Exactly solvable pieces for the spin-1/2 Heisenberg model on a six-coordinated tetragonal net, J = (1, 1/4)

Spins 1/2 sit on an infinite six-coordinated tetragonal net. Its 3D cell has four sites (A1 to A4), and A2(0,0,1) is A2 shifted by (0,0,1) cells. Each cell's twelve bonds form two symmetry classes:
class 1, J₁ = 1: A1–A2, A1–A2(0,0,1), A1–A4, A1–A4(1,1,0), A2–A3, A2–A3(0,1,0), A3–A4, A3–A4(1,0,−1) (making a connected net)
class 2, J₂ = 1/4: A1–A3(0,1,0), A1–A3(1,1,0), A2–A4(0,0,−1), A2–A4(1,0,−1) (making chains)
H = Σ J Sᵢ·Sⱼ counts each bond once, with ħ = 1. Bound the ground-state energy per site, e.

Decimal bounds are rounded outwards (lower ones down, upper ones up). Gaps and percentages come from the printed numbers.

Let cₖ be the mean of ⟨S·S⟩ over class k. The classes have 2 and 1 bonds per site, so e = 2c₁ + (1/4)c₂. An operator inequality on a small piece, averaged over its symmetry copies, constrains c₁ and c₂ in any state. Minimizing e under such constraints gives a lower bound. A piece's sites are numbered as listed, and a sum of spins shares its letter with its quantum number.

Single bonds allow −3/4 ≤ c₁, c₂ ≤ 1/4, so e ≥ −27/16, with the optimum c = (−3/4, −3/4).

Stars.
(a) On the four-arm star {A1, A2, A4, A2(0,0,1), A4(1,1,0)}, K = S₂+S₃+S₄+S₅ and T = S₁+K give S₁·K = (1/2)T(T+1) − (1/2)K(K+1) − 3/8, with minimum −3/2 at (K, T) = (2, 3/2) (next −1 at (1, 1/2), then 0 at (0, 1/2)). Its four bonds of class 1 give 4c₁ ≥ −3/2, which the last optimum's −3 violates.
(b) On the six-arm star {A1, A2, A4, A2(0,0,1), A3(0,1,0), A3(1,1,0), A4(1,1,0)}, K = S₂+…+S₇ and T = S₁+K give S₁·K = (1/2)T(T+1) − (1/2)K(K+1) − 3/8, with minimum −2 at (K, T) = (3, 5/2) (next −3/2 at (2, 3/2), then −1 at (1, 1/2)). Its bonds 1–2, 1–3, 1–4, 1–7 (class 1) and 1–5, 1–6 (class 2) give 4c₁ + 2c₂ ≥ −2, which the last optimum's −9/2 violates.
By (a) and (b), e = (3/8)(4c₁) + (1/8)(4c₁ + 2c₂) ≥ −9/16 − 1/4 = −13/16, now at c = (−3/8, −1/4).

Simplices.
(c) On the triangle {A1, A2, A3(0,1,0)}, T = S₁+S₂+S₃ gives S₁·S₂ + S₁·S₃ + S₂·S₃ = (1/2)T(T+1) − 9/8, with minimum −3/4 at T = 1/2 (next 3/4 at 3/2). Its bonds 1–2, 2–3 (class 1) and 1–3 (class 2) give 2c₁ + c₂ ≥ −3/4, which the last optimum's −1 violates.
By (a) and (c), e = (3/8)(4c₁) + (1/4)(2c₁ + c₂) ≥ −9/16 − 3/16 = −3/4, now at c = (−3/8, 0).

Complete multipartite pieces.
(d) On the square {A1, A3, A2, A4} (opposite corners first), K = S₁+S₂, L = S₃+S₄ and T = K+L give K·L = (1/2)T(T+1) − (1/2)L(L+1) − (1/2)K(K+1), with minimum −2 at (K, L, T) = (1, 1, 0) (next −1 at (1, 1, 1)). Its four bonds of class 1 give 4c₁ ≥ −2, which the last optimum's −3/2 satisfies.
They gain nothing, as c = (−3/8, 0) still satisfies the one inequality kept for these pieces.

Pieces with weighted inner bonds.
(e) On the 5-site piece {A1, A2, A4(1,1,0), A4, A2(0,0,1)}, K = S₄+S₅, L = S₂+S₃+K and T = S₁+L give 2S₁·L + S₄·S₅ = T(T+1) − L(L+1) + (1/2)K(K+1) − 3/2, with minimum −11/4 at (K, L, T) = (0, 1, 1/2) and (1, 2, 3/2) (next −7/4 at (1, 1, 1/2)). Its bonds 1–2, 1–3, 1–4, 1–5 (class 1) and 4–5 (class 2), counted with their weights, give 8c₁ + c₂ ≥ −11/4, which the last optimum's −3 violates.
By (e), e = (1/4)(8c₁ + c₂) ≥ −11/16, now at c = (−7/20, 1/20).

Trial states give upper bounds.
Put A2 and A4 down and A1 and A3 up in every cell. Then 8 of 8 and 0 of 4 bonds are antiparallel, so c = (−1/4, 1/4) and e ≤ −7/16 = −0.4375.
On each antiparallel bond, with i up and j down, now apply exp(−2iθ SˣᵢSʸⱼ), and write s = sin θ, u = cos θ. These gates commute, and a partner of spin S shortens a site's mean spin by u^(2S). Summing 2S over a site's partners gives m = 4. With g = uᵐ⁻¹, a gated bond's ⟨S·S⟩ is multiplied by gᵢgⱼ + s(gᵢ + gⱼ), and any other's by u^(2S) for each partner that its ends don't share:
  c₁ = −(1/4)u⁶ − (1/2)su³
  c₂ = (1/4)u⁶
At s = 0.29, c ≈ (−0.3192, 0.1921) and e ≤ −0.5903.
Or isolate the square {A1, A3, A2, A4}, repeated in every cell. Rotation-averaged ground states make all other bonds vanish. On {A1, A3, A2, A4}, the levels are those of (d). So e ≤ (−2)/4 = −1/2 = −0.5.

Each row keeps the pieces above it, except in the last column. Gaps run from the exact fractions above to the −0.5903 of the gated state, relative to its magnitude.
pieces added | inequalities kept for these pieces (the strongest for each left side) | e ≥ | gap | e ≥ from these and single bonds
single bonds | 4 | −1.6875 | 186% | −1.6875
stars | 6 | −0.8125 | 38% | −0.8125
simplices | 1 | −0.7500 | 27% | −0.9375
complete multipartite pieces | 1 | −0.7500 | 27% | −1.1875
pieces with weighted inner bonds | 26 | −0.6875 | 16% | −0.6875
The last column also rests on:
  for simplices, e = (3/4)(−c₂) + (2c₁ + c₂) ≥ −3/16 − 3/4 = −15/16
  for complete multipartite pieces, e = (1/4)c₂ + (1/2)(4c₁) ≥ −3/16 − 1 = −19/16
Of the inequalities kept in all rows together, 29 aren't printed above, as no bound in the table needs them.

So −0.6875 ≤ e ≤ −0.5903. With e ≤ −0.5903, the inequalities above force −0.375 ≤ c₁ ≤ −0.268; c₂ ≥ −0.213. Separable pairs have c₁ ≥ −1/4, so there are entangled bonds in class 1.

Varying J₂ alone also uses:
  4c₁ + 5c₂ ≥ −11/4, from weights 2 (1–2, 1–3, 1–4, 1–5) and 1 (4–5) on the 5-site piece {A1, A3(0,1,0), A3(1,1,0), A4, A2(0,0,1)}
  10c₁ + 5c₂ ≥ −13/4, from weights 2 (1–2, 1–3, 1–4, 1–5, 1–6, 1–7) and 1 (2–3, 4–5, 6–7) on the three-triangle windmill {A1, A2, A3(0,1,0), A4, A2(0,0,1), A3(1,1,0), A4(1,1,0)}
The bound is then a broken line:
J₂ | optimal c | e ≥
0 to 1/4 | (−3/8, 1/4) | −3/4 + (1/4)J₂
1/4 to 1 | (−7/20, 1/20) | −7/10 + (1/20)J₂
1 to 2 | (−1/12, −29/60) | −1/6 − (29/60)J₂